Finite-size gap criteria for an anisotropic spin-½ ladder with an exact ground state

On an infinite chain with the rung singlet |s⟩ and the rung triplets |+⟩, |0⟩, |−⟩, Ω has amplitudes ⋯A(s₁)A(s₂)⋯, where
A(s) = [[4,0], [0,4]]
A(+) = [[0,8], [0,0]]
A(0) = [[3,0], [0,−3]]
A(−) = [[0,0], [−1,0]]
In H = Σhᵢ, each h projects 2 adjacent sites on the kernel of their density matrix in Ω. Bound the bulk gap Δ.

All bounds are rounded outwards (lower ones down, upper ones up). The percentage width comes from the printed bounds, as does the percentage after “at least”, which is rounded down.

The entries of A(s₁)A(s₂) give the 2-site states that occur in Ω:
(1,1): 16|ss⟩ + 12|s0⟩ − 8|+−⟩ + 12|0s⟩ + 9|00⟩
(1,2): 32|s+⟩ + 32|+s⟩ − 24|+0⟩ + 24|0+⟩
(2,1): −4|s−⟩ + 3|0−⟩ − 4|−s⟩ − 3|−0⟩
(2,2): 16|ss⟩ − 12|s0⟩ − 12|0s⟩ + 9|00⟩ − 8|−+⟩
They span 4 of 16 dimensions. Products of length 1 span all 2×2 matrices and 2 sites have exactly 4 zero-energy states. So on any longer stretch those differ only by their end indices, and Ω is the infinite chain's only one. The range of h is the orthogonal complement, spanned by these orthogonal vectors (squared norms in brackets):
φ₁ = |++⟩ (1)
φ₂ = |−−⟩ (1)
φ₃ = |s0⟩ − |0s⟩ (2); φ₄ = |ss⟩ + 2|+−⟩ + 2|−+⟩ (9); φ₅ = |s0⟩ + 3|+−⟩ + |0s⟩ − 3|−+⟩ (20); φ₆ = 4|ss⟩ − |+−⟩ − 8|00⟩ − |−+⟩ (82)
φ₇ = |s+⟩ − |+s⟩ (2); φ₈ = |+0⟩ + |0+⟩ (2); φ₉ = 3|s+⟩ + 3|+s⟩ + 4|+0⟩ − 4|0+⟩ (50)
φ₁₀ = |s−⟩ − |−s⟩ (2); φ₁₁ = |0−⟩ + |−0⟩ (2); φ₁₂ = 3|s−⟩ + 4|0−⟩ + 3|−s⟩ − 4|−0⟩ (50)

H² is H plus anticommutators, and only those of overlapping terms can be negative. Projectors obey {h₁,h₂} ≥ −c(h₁ + h₂), where c² is the largest eigenvalue x < 1 of h₁h₂. Its distinct blocks with such an x above 0, with the inner products of the unnormalized vectors:
On the 20 states connected to |sss⟩ h₁ and h₂ have ranks 14 and 14; x = 0.1684
On the 15 states connected to |ss+⟩ h₁ and h₂ have ranks 11 and 11; x = 0.1659
φ₁|s⟩, φ₁|0⟩, φ₇|+⟩, φ₈|+⟩, φ₉|+⟩ against |s⟩φ₁, |0⟩φ₁, |+⟩φ₇, |+⟩φ₈, |+⟩φ₉: [[0,0,−1,0,3], [0,0,0,1,4], [1,0,−1,0,−3], [0,1,0,1,−4], [3,−4,3,4,−7]]; (2500x − 49)(x − 1)⁴ = 0; x = 49/2500
So c ≤ 0.411: H² ≥ (1 − 2c)H gives Δ ≥ 0.178.

Finite-size criteria. Let εₘ be the least nonzero level of m consecutive terms. Here ε₂ ≥ 0.5896, so for weights wⱼ the translates of (Σwⱼhⱼ)² sum to at least ε₂(Σwⱼ)²H/2, by Cauchy–Schwarz. That sum counts the products of terms n apart with weight qₙ = Σwⱼwⱼ₊ₙ. Compared with q₁H², it lacks only products of commuting terms, which are ≥ 0, and h² = h bounds its excess.
Knabe's flat weights: w = (1, 1), q = (2, 1), so H² + H ≥ (2²/2)·0.5896H, and Δ ≥ 0.1792.

The transfer map E(X) = ΣA(s)XA(s)ᵀ is [[25,64], [1,25]] on X₁₁,X₂₂ and 7 on X₁₂ (likewise transposed). From (x − 7)²(x − 17)(x − 33) = 0 its top eigenvalue is λ = 33, with left eigenvector L = diag(1, 8) and right R = diag(8, 1). The next in modulus is 17, so the correlation length is 1.51.

Upper bound. Superpose, with phases zˣ = e^(ikx), the states in which site x has B in place of A, where B(s) = 4e₁₁, B(+) = 0, B(0) = 3e₁₁, B(−) = −e₂₁ in matrix units eᵢⱼ. A term of H feels only the copies with B under it, and each φ with N ≠ 0 contributes:
φ | N = ⟨φ|BA + zAB⟩ | tr(N†LNR)/‖φ‖²
φ₄ | 16e₁₁ − 16e₂₂ | 4096/9
φ₅ | 24e₁₁ + 24e₂₂ | 2304/5
φ₆ | −8e₁₁ + 8e₂₂ | 512/41
φ₇ | 32e₁₂ | 512
φ₈ | 24e₁₂ | 288
φ₁₀ | 4e₂₁ | 512
φ₁₁ | −3e₂₁ | 288
The sum 2528, over λ²tr(LR) = 17424, is the energy per site: 0.1451 at k = 0. Less their component 1/2 along Ω, copies 0,1,2,3 sites apart overlap by 1/4, 17/132, 289/4356, 0.0342, and the Fourier sum of all overlaps is the squared norm per site, 25/32. So Δ ≤ 0.186. The single mode Σₓe^(ikx)(Oₓ − ⟨O⟩)Ω with O = |s⟩⟨0| and k = 0 gives 0.378. Optimizing B on 1, 2, 3, 4 sites (12, 48, 192, 768 parameters, 5 s) gives Δ ≤ 0.18574, 0.18572, 0.18572, 0.18572 at k = 0.

The lower bounds from each length follow. A semidefinite program also finds a γ for which H² − γH splits into positive m-term pieces and positive distant products, so Δ ≥ γ.
m | largest matrix | εₘ ≥ | Knabe | unknowns in the program | γ | seconds
2 | 20 | 0.5896 | 0.1792 | 24 | 0.1820 | 0.05
3 | 70 | 0.4230 | 0.1345 | 425 | 0.18487 | 0.3
4 | 252 | 0.3408 | 0.121 | – | not run | 0.1
5 | 924 | 0.2946 | 0.118 | – | not run | 2

So 0.18487 ≤ Δ ≤ 0.18572, a width of 0.46% of the upper bound. The level ε₅ exceeds Δ by at least 58%.

Multiplying A(s) by t and rebuilding h gives these brackets, from γ on 3 terms and B on 3 sites:
t | correlation length | Δ
1/3 | 1.05 | 0.329 to 0.330
1/2 | 0.697 | 0.540 to 0.547
1 | 1.51 | 0.184 to 0.186
2 | 4.54 | 0.0165 to 0.0236
3 | 9.55 | 0 to 0.00543